Weighted clusters for the spin-1/2 XXZ model on the frustrated bilayer triangular lattice, J = (−1, −1, −1), Δ = −4

Spins 1/2 sit on the infinite frustrated bilayer triangular lattice. Its 2D cell has two sites (A1, A2), and A1(1,0) is A1 shifted by (1,0) cells. Each cell's 13 bonds form three symmetry classes:
class 1, J₁ = −1: A1–A1(1,0), A1–A1(0,1), A1–A1(1,−1), A2–A2(1,0), A2–A2(0,1), A2–A2(1,−1) (in a layer, making separate nets)
class 2, J₂ = −1: A1–A2 (rungs, making dimers)
class 3, J₃ = −1: A1–A2(1,0), A1–A2(−1,0), A1–A2(0,1), A1–A2(0,−1), A1–A2(1,−1), A1–A2(−1,1) (diagonals between the layers, making a connected net)
H = Σ J (SˣᵢSˣⱼ + SʸᵢSʸⱼ + Δ SᶻᵢSᶻⱼ) counts each bond once, with Δ = −4 and ħ = 1. Bound the ground-state energy per site, e.

Bounds are rounded outwards (lower ones down, upper ones up). Gaps and percentages come from the printed numbers.

Let t₁, t₂, t₃ be the means of ⟨SˣSˣ + SʸSʸ⟩ over each class and z₁, z₂, z₃ those of ⟨SᶻSᶻ⟩ over each class. Then e = −3t₁ − 0.5 t₂ − 3t₃ + 12z₁ + 2z₂ + 12z₃. One bond splits by its total Sᶻ, with levels −1.5, −0.5, 1. Term by term, e ≥ −(13/2) × 1.5 = −9.7500.

Any state bounds e from above. These repeat a unit along the given cell vectors, perhaps with commuting or disjoint gates on top, so that interval arithmetic can evaluate them on the infinite lattice.
optimized unit | repeated by | e ≤
six unentangled spins | (1,1) (1,−2) | −1.9391
six spins with 39 commuting gates exp(−iθSᶻSᶻ), one a bond, in local axes | (1,1) (1,−2) | −2.1874
one 16-site and one 8-site cluster | (3,0) (2,−4) | −2.0984
one 12-site cluster joined by three 4-site gates | (3,−3) (1,1) | −2.1624

For Anderson's cluster bound, spread one cell's total couplings, −6 for t₁, −1 for t₂, −6 for t₃, 24 for z₁, 4 for z₂ and 24 for z₃, over the matching terms in a cluster, to make an operator W. Averaged over its symmetry copies, ⟨W⟩ = 2e in the ground state, so e ≥ λ/2 for its lowest eigenvalue λ. The weights can be tuned, and other terms added with weights that cancel over equivalent places, since neither changes that average. These are six of 50 clusters tried with tuned weights, each the best trade-off of bound and simplicity in its size range, except V, picked as a weaker contrast:
I, a 5-site simplex: A1, A2, A1(1,0), A2(1,0), A2(0,1)
II, A1 with six of its 13 neighbours: A1, A1(−1,0), A2, A1(0,−1), A1(−1,1), A2(0,−1), A2(−1,1)
III, A1 with eight of its 13 neighbours: A1, A1(−1,0), A2, A2(−1,0), A1(0,−1), A1(−1,1), A2(0,−1), A2(−1,1), A1(1,0)
IV, a tetrahedron with eight of its 20 neighbours: A1, A2, A1(0,1), A2(1,0), A1(1,0), A2(0,1), A1(−1,1), A2(1,−1), A1(1,−1), A2(−1,1), A1(−1,0), A2(0,−1)
V, a 6-site simplex with six of its 18 neighbours: A1, A2, A1(1,0), A1(0,1), A2(1,0), A2(0,1), A1(1,1), A1(1,−1), A1(−1,1), A2(1,1), A2(1,−1), A2(−1,1)
VI, a class-2 bond with its twelve neighbours: A1, A2, A1(1,0), A1(−1,0), A1(0,1), A1(0,−1), A2(1,0), A2(−1,0), A2(0,1), A2(0,−1), A1(1,−1), A1(−1,1), A2(1,−1), A2(−1,1)

The table has certified lower bounds on e, with the number of free weights in brackets. The gap is from a row's best bound to the best trial state's energy, relative to that energy's magnitude, 2.1874.
cluster | sites | bonds by class | equal weights | tuned weights | added pair terms | added four-site terms | gap | seconds
I | 5 | 4+2+4 | −3.5661 | −3.4685 (6) | none free | −3.4685 (12) | 59% | 0.1
II | 7 | 7+3+7 | −4.0606 | −2.9699 (14) | −2.9699 (16) | −2.9294 (108) | 34% | 0.5
III | 9 | 11+4+11 | −3.5642 | −2.7892 (28) | −2.7482 (34) | not run | 26% | 0.7
IV | 12 | 18+5+19 | −2.9894 | −2.5521 (40) | −2.5448 (58) | not run | 16% | 8
V | 12 | 18+6+18 | −2.7995 | −2.6779 (6) | none free | −2.6776 (89) | 22% | 4
VI | 14 | 24+7+24 | −3.0234 | −2.4566 (6) | none free | not run | 12% | 4
On VI, tuned weights close 68% of the gap from −3.0234 and added pair terms none.

Number the sites of I from 1 to 5. Each row's terms share its weight evenly.
for | terms | equal weight | mean in a ground state of that W | tuned weight
t₁ | 1–3 | −1.5 | 0.291 | −1.4
t₁ | 2–4 | −1.5 | 0.291 | −1.4
t₁ | 2–5, 4–5 | −3 | 0.264 | −3.2
t₂ | 1–2, 3–4 | −1 | 0.170 | −1
t₃ | 1–4, 2–3 | −3 | 0.291 | −2.6
t₃ | 1–5, 3–5 | −3 | 0.264 | −3.4
z₁ | 1–3 | 6 | −0.123 | 4.7
z₁ | 2–4 | 6 | −0.123 | 4.7
z₁ | 2–5, 4–5 | 12 | −0.042 | 14.6
z₂ | 1–2, 3–4 | 4 | 0.080 | 4
z₃ | 1–4, 2–3 | 12 | −0.123 | 9.8
z₃ | 1–5, 3–5 | 12 | −0.042 | 14.2
Equal weights let z₃ be −0.123 on 1–4 but −0.042 on the equivalent 1–5. Tuning gives these two terms the weights 4.9 and 7.1, and both means become −0.069 in a mixture of the tuned W's lowest states. For total Sᶻ = 1/2, 3/2, 5/2, W's lowest levels are −6.9370, −2.0692, 13.0000. With these rounded weights, interval Cholesky factorization proves W ≥ −6.9371, so e ≥ −3.4686. The table's −3.4685 comes from a separate certificate, with the weights tuned to seven decimals.

The best lower bound is the table's entry for VI with tuned weights, whose certificate isn't printed. So −2.4566 ≤ e ≤ −2.1874, which is 0.2483 to 0.5175 below the unentangled state's −1.9391. Diagonalizing 16 sites with periods (3,−2) (1,2) gives an uncertified −2.2832.
uncertified mean | optimum of cluster VI | best trial state | difference × coefficient in e
t₁ | 0.1887 | 0.1683 | 0.0612
t₂ | 0.1874 | 0.1818 | 0.0028
t₃ | 0.1887 | 0.1683 | 0.0612
z₁ | −0.0565 | −0.0510 | 0.0660
z₂ | 0.0626 | 0.0682 | 0.0112
z₃ | −0.0565 | −0.0510 | 0.0660
The last column adds up to 0.2684, which differs from cluster VI's gap of 0.2692 owing to rounding.

Retuning cluster IV, without added terms, at other values of Δ gives these bounds, beside some of its uncertified means:
Δ | e ≥ | z₁ | z₂ | z₃
−7 | −3.6569 | −0.08 | 0.10 | −0.08
−6 | −3.2596 | −0.07 | 0.10 | −0.07
−5 | −2.8863 | −0.07 | 0.08 | −0.07
−3 | −2.2766 | −0.04 | 0.03 | −0.04
−2 | −2.0707 | −0.03 | −0.01 | −0.03
0 | −1.7729 | −0.02 | −0.02 | −0.02
Used as a trial state at another Δ, the original ground state has energy e + (−3z₁ − 0.5 z₂ − 3z₃)(Δ + 4), which can't be below that row's bound. Since e ≤ −2.1874, Δ = 0 gives 3z₁ + 0.5 z₂ + 3z₃ ≤ (−1.7729 + 2.1874)/(−4) ≤ −0.103 and Δ = −7 gives 3z₁ + 0.5 z₂ + 3z₃ ≥ (−3.6569 + 2.1874)/3 ≥ −0.490.